Free energy of the spin-½ Ising antiferromagnet in a tilted field on the square–octagon lattice at T = 3/2

The infinite square–octagon lattice has sites A, B, C and D in each cell (x,y). The bonds are A–B, A–C, A–D(0,−1), B–C(−1,0), B–D, C–D and their translates, where a bare letter means cell 0. Each site has Pauli matrices X, Y, Z, and H is the sum of ZᵢZⱼ over bonds and −Xᵢ − Zᵢ over sites. Bound f = −T ln tr e^(−H/T) per site.

Bounds are rounded outwards (lower ones down, upper ones up). Gaps and their scale Δ come from the printed numbers, and Δ is rounded up.

Cover the lattice with copies of a tile of N sites. The product of their Gibbs states gives Nf ≤ −T ln tr e^(−H_tile/T) + ⟨cut bonds⟩ (Gibbs–Bogoliubov). For a lower bound, put bonds related by H's symmetries in one class, and divide each coupling in the tile by the share of its class that the tiles keep. H is then the mean of that tiling's symmetric images, and as f is concave in H, Nf is at least the scaled tile's free energy.

The tile 1 = A, 2 = B, 3 = C, 4 = D has these levels.
−5.535, −4.962, −2.924, −2√2 (×2), −1.378, −0.851, 0 (×3), 1.272, 2.340, 2√2 (×2), 3.372, 8.666
With them unrounded, the trace is e^(3.69) + e^(3.31) + e^(1.95) + 2e^(1.89) + e^(0.92) + … ≈ 95.91, and the cut bonds add 0.062, so f ≤ −1.6957. It lacks a class of bond, and so gives no lower bound.

These are the bounds from the most compact tiles found, with times that leave out that search.
N | bonds kept | f ≥ | f ≤ | time
4 | 4 of 6 | – | −1.6957 | <0.01 s
8 | 9 of 12 | −2.0398 | −1.7251 | 0.07 s

Now order the sites by y, then x, then letter. Give each a shield, a few earlier sites, and let h be its bonds to earlier sites plus its field. By strong subadditivity, f is at least the mean over sites of ⟨h⟩ − T[S(site and shield) − S(shield)]. Each term alone is at least −T ln λmax(R), where R is e^(−h/T) traced over the site.
A has the earlier neighbour D(0,−1), and R has eigenvalues 2.461, 4.665. Its shield then grows by C(−1,0), D(1,−1).
B has the earlier neighbours A, C(−1,0), and R has eigenvalues 2.957 (×3), 8.355. Its shield then grows by D(1,−1).
C has the earlier neighbour A, and R has eigenvalues 2.461, 4.665. Its shield then grows by B, D(1,−1).
D has the earlier neighbours C, B, and R has eigenvalues 2.957 (×3), 8.355. Its shield then grows by D(−1,0).
So −(3/8) ln(4.665 × 8.355 × 4.665 × 8.355) gives f ≥ −2.75. The Markov entropy decomposition instead minimizes that mean over density matrices that agree wherever their images under H's symmetries overlap, with shields grown to k sites. Its gap to the best tiling's f ≤ −1.7251 is given relative to Δ = 0.798, the most that the best lower bound lets f lie below −T ln 2.
k | unknown averages | f ≥ | gap/Δ | time
1 | 43 | −1.9282 | 25% | 0.1 s
2 | 61 | −1.8617 | 17% | 0.1 s
3 | 388 | −1.8375 | 14% | 0.5 s

These are some uncertified averages in the density matrices that attain those bounds, with a dash where none of them holds the sites.
average | k = 1 | k = 2 | k = 3
⟨ZZ⟩ on A, B | −0.604 | −0.577 | −0.563
⟨ZZ⟩ on A, D(0,−1) | −0.600 | −0.572 | −0.530
⟨X⟩ on A | 0.382 | 0.406 | 0.408
⟨Z⟩ on A | 0.109 | 0.106 | 0.116
⟨ZZ⟩ on A, C(−1,0) | 0.860 | 0.561 | 0.451
⟨ZZ⟩ on D(0,−1), C(−1,0) | – | −0.741 | −0.394
⟨ZZ⟩ on C, B | 0.861 | 0.511 | 0.517

With translations as the only lattice symmetry, k = 2 gives −1.8648. For comparison, the high-temperature series −T ln 2 − (7/4)T⁻¹ + (3/2)T⁻² − (55/24)T⁻³ is no bound. It is set beside the bounds on f here.
T | k = 2 ≥ | tiles ≤ | series
6 | −4.423 | −4.386 | −4.419
3 | −2.563 | −2.490 | −2.581
3/2 | −1.862 | −1.725 | −2.219
3/4 | −1.711 | −1.497 | −5.619
3/8 | −1.700 | −1.443 | −37.717